Quantum Max Cut on a triangle-free graph with 7 vertices and 9 edges

On 7 qubits, hᵢⱼ = (1 − SWAPᵢⱼ)/2 projects on a singlet. Bound the top eigenvalue λ of Σ hᵢⱼ over the 9 edges 1–2, 1–7, 2–3, 3–4, 3–6, 4–5, 4–7, 5–6, 6–7.

Bounds are rounded outwards (lower ones down, upper ones up). Percentages come from the printed bounds, and the share of λ that the matching achieves is rounded down.

Any state's score bounds λ from below. A maximum cut, {1,3,5,7} | {2,4,6}, misses 1–7, and scores 8/2 as a product state. Singlets on the matching 1–7, 3–6, 4–5 leave 1/4 on the other edges, and score 3 + 6/4 = 4.5.

From above, a star of d edges has Σh ≤ (d+1)/2, so the positive parts of 2⟨h⟩ − 1 form a fractional matching. Its dual, yᵢ + yⱼ ≥ 1 with y = 1/2 on every vertex, gives λ ≤ (9 + 3.5)/2 = 6.25.

Squares of Hermitian operators are nonnegative, and expand by h² = h and {hᵢⱼ, hᵢₖ} = (hᵢⱼ + hᵢₖ − hⱼₖ)/2. Images are under the 4 symmetries generated by (4 6) and (1 2)(3 7).
  (3 − 2(h₁₂ + h₁₇))² = 9 − 6(h₁₂ + h₁₇) − 2h₂₇, weight 1, 2 images
  (2 − (h₃₄ + h₄₅ + h₄₇))² = 4 − 2(h₃₄ + h₄₅ + h₄₇) − 0.5(h₃₅ + h₃₇ + h₅₇), weight 3, 2 images
  (3 − 2(h₄₅ + h₅₆))² = 9 − 6(h₄₅ + h₅₆) − 2h₄₆, weight 1
  (2 − (h₁₇ + h₄₇ + h₆₇))² = 4 − 2(h₁₇ + h₄₇ + h₆₇) − 0.5(h₁₄ + h₁₆ + h₄₆), weight 3, 2 images
The weighted sum is ≥ 0, with constant 2×9 + 2×3×4 + 9 + 2×3×4 = 75. Dropping non-edges, each coefficient of −h should reach 12:
  1–2: 2×6 = 12
  1–7, 2–3: 6 + 3×2 = 12
  3–4, 3–6, 4–7, 6–7: 2×3×2 = 12
  4–5, 5–6: 3×2 + 6 = 12
So λ ≤ 75/12 = 6.25.

Diagonalization certifies 5.59258 ≤ λ ≤ 5.59259. Measured from the lower end, the stars are 12% off and these squares 12%. At level k of a hierarchy, a semidefinite program finds the best sum of squares of degree-k polynomials in Paulis or swaps:
  Pauli level 1 (10 moments): λ ≤ 8.1138, 45% off
  swap level 1 (47 moments): λ ≤ 5.7295, 2.4% off
  Pauli level 2 (47 moments): λ ≤ 5.6479, 0.99% off
  swap level 2 (81 moments, 0.8 s): λ ≤ 5.59259, <0.001% off

Uncertified ⟨h⟩ at swap level 1 (in brackets, the top eigenstate), for one edge of each symmetry class: 0.73 (0.97) on 1–2, 0.58 (0.34) on 1–7, 0.60 (0.65) on 3–4, 0.73 (0.67) on 4–5. The relaxation puts 7.697 on the 21 pairs within {1…7}, where a total spin ≥ 1/2 allows (7 − 1)(7 + 3)/8 = 7.5. That constraint alone gives 5.6501, closing 58% of the gap.

Total spin 7/2 scores 0. For each lower total spin S, the top eigenvalue, and its bound from swap level 1 with ⟨hS²⟩ = S(S+1)⟨h⟩ imposed:
  S = 5/2, irrep [6,1], dimension 7 − 1 = 6: x/2 ≈ 2.707, where x² − 8x + 14 = 0; bound 2.708
  S = 3/2, irrep [5,2], dimension 21 − 7 = 14: 4.467; bound 4.528
  S = 1/2, irrep [4,3], dimension 35 − 21 = 14: x/2 ≈ 5.593, where x⁴ − 28x³ + 275x² − 1106x + 1496 = 0; bound 5.623
Only S = 1/2 has a bound reaching λ.

By the printed squares alone, the matching achieves 4.5/6.25 ≥ 72.0% of λ. With an integral matching the star formula would read (9 + 3)/2 = 6, which the squares miss but diagonalization confirms.